Barta bounds for the 3dδ level of ON¹⁴⁺ at R = 0.8

An electron in ℝ³ has H = −½Δ − 8/r_A − 7/r_B in atomic units, with A and B fixed 0.8 apart. With ξ = (r_A+r_B)/0.8 and η = (r_B−r_A)/0.8, 3dδ is ρ²e^(2iφ)f(ξ)g(η), in cylindrical ρ and φ, where f has no node and g has no node. We enclose its energy E without any integral.

Bounds are rounded outwards (lower ones down, upper ones up). Gaps come from the printed bounds.

The atomic ψ = ρ²e^(2iφ)exp(−(8/3)r_A) has Hψ/ψ = −32/9 − 7/r_B, which has no floor. With both cusps, ρ²e^(2iφ)exp(−(8/3)r_A − (7/3)r_B) has Hψ/ψ = −113/18 − (56/9)cos θ, where AB subtends θ at the electron, so −25/2 ≤ E ≤ −1/18.

For E = −(25/8)p², 2r_Ar_B(H−E) acts on fg as the sum of
X = −(ξ²−1)∂² − 6ξ∂ + p²(ξ²−1) − 12ξ and Y = −(1−η²)∂² + 6η∂ + p²(1−η²) − 0.8η.
X's lowest eigenvalue α and Y's lowest β grow with p and cancel at 3dδ, so α + β ≥ 0 at some p proves E ≥ −(25/8)p². By Barta's inequality they lie within the ranges of Xf/f and Yg/g for positive trial functions.

From below, take p = 1.79, t = (ξ−1)/(ξ+1) in [0,1), and f = (ξ+1)^(0.36) e^(−1.79ξ)h(t). Then Xf/f has the term (3.58×3.36 − 12)ξ ≥ 0.0288, and the rest is −2.3688 − 0.8496t − [t(1−t)²h″ + (3 − 8.44t − 1.72t²)h′]/h. Put h = exp(∫v dt) with v = 0.09. That makes the rest
−2.6388 − 0.0981t + 0.171t² − 0.0081t³,
whose turning and end values are −2.6388 at t = 0, −2.6531 at 0.29 and −2.5740 at 1. Adding the ξ term's 0.0288, α ≥ −2.625.
Put g = exp(∫v dη) with v = 0.15 + 0.48η. Then Yg/g = 3.2041 − 0.8η − 3.2041η² − (1−η²)(0.5025 + 0.144η + 0.2304η²) + 6η(0.15 + 0.48η)
= 2.7016 − 0.044η − 0.052η² + 0.144η³ + 0.2304η⁴,
whose turning and end values are 2.7800 at η = −1, 2.7070 at −0.51, 2.7081 at −0.29, 2.6893 at 0.33 and 2.9800 at 1. So β ≥ 2.689, α + β ≥ 0.064, and E ≥ −(25/8)(1.79)² ≥ −10.013. Here and below, coefficients are shown rounded, but each step and value uses the exact ones.

From above, take p = 1.775, and f = (ξ+1)^(0.38) e^(−1.775ξ)h(t). Then Xf/f has the term (3.55×3.38 − 12)ξ ≤ −0.001, and the rest is −2.489 − 0.9044t − [t(1−t)²h″ + (3 − 8.34t − 1.76t²)h′]/h. Put h = exp(∫v dt) with v = 0.09. That makes the rest
−2.759 − 0.1619t + 0.1746t² − 0.0081t³,
whose turning and end values are −2.7590 at t = 0, −2.7974 at 0.48 and −2.7544 at 1. Adding the ξ term's −0.001, α ≤ −2.755.
Put g = exp(∫v dη) with v = 0.14 + 0.44η. Then Yg/g = 3.1506 − 0.8η − 3.1506η² − (1−η²)(0.4596 + 0.1232η + 0.1936η²) + 6η(0.14 + 0.44η)
= 2.6910 − 0.0832η − 0.2446η² + 0.1232η³ + 0.1936η⁴,
whose turning and end values are 2.6000 at η = −1, 2.6977 at −0.16, 2.6015 at 0.68 and 2.6800 at 1. So β ≤ 2.698, α + β ≤ −0.057, and E ≤ −(25/8)(1.775)² ≤ −9.845.

At p = 1.79, α's floor −2.625 becomes −3.19 without the coefficient 0.09. At p = 1.79, β's floor 2.689 becomes 2.08 without the coefficient 0.15 and −0.10 without the coefficient 0.48. Without (ξ+1)^(0.36), Xf/f would fall like −1.26ξ and give no bound.

Tuning p and the polynomials in the two exponents, of the listed degrees in t and η, gives these bounds on E. It starts from a fit to the finite-difference results below. The slack is how far the floors lie under α and β at the true p.
degrees | lower | upper | gap/(−E) | slack under α, β | time
0, 0 | −13.5 | −9.3 | 42% | 0.6, 3 | 2 ms
0, 1 | −12.6 | −9.3 | 33% | 0.6, 3 | 20 ms
1, 2 | −9.944 | −9.889 | 0.55% | 0.002, 0.01 | 50 ms
1, 3 | −9.941 | −9.899 | 0.42% | 0.002, 0.007 | 50 ms
2, 4 | −9.9348 | −9.9337 | 0.011% | 0.0002, 0.0008 | 50 ms
3, 6 | −9.934125 | −9.934093 | 0.00032% | <10⁻⁶, 2×10⁻⁵ | 70 ms
4, 8 | −9.93411399 | −9.93411310 | 9.0×10⁻⁶% | <10⁻⁶, <10⁻⁶ | 90 ms

Finite differences, uncertified, give E ≈ −9.93411 and α = −β ≈ −2.685. At degree 2, the best Yg/g touches its floor at −0.62 (weight 0.26) and 0.30 (weight 0.74), the weights being the Lagrange multipliers of the search for the highest floor. As a distribution these have ⟨η⟩ = 0.06 and ⟨η²⟩ = 0.17, against the true 0.05 and 0.16.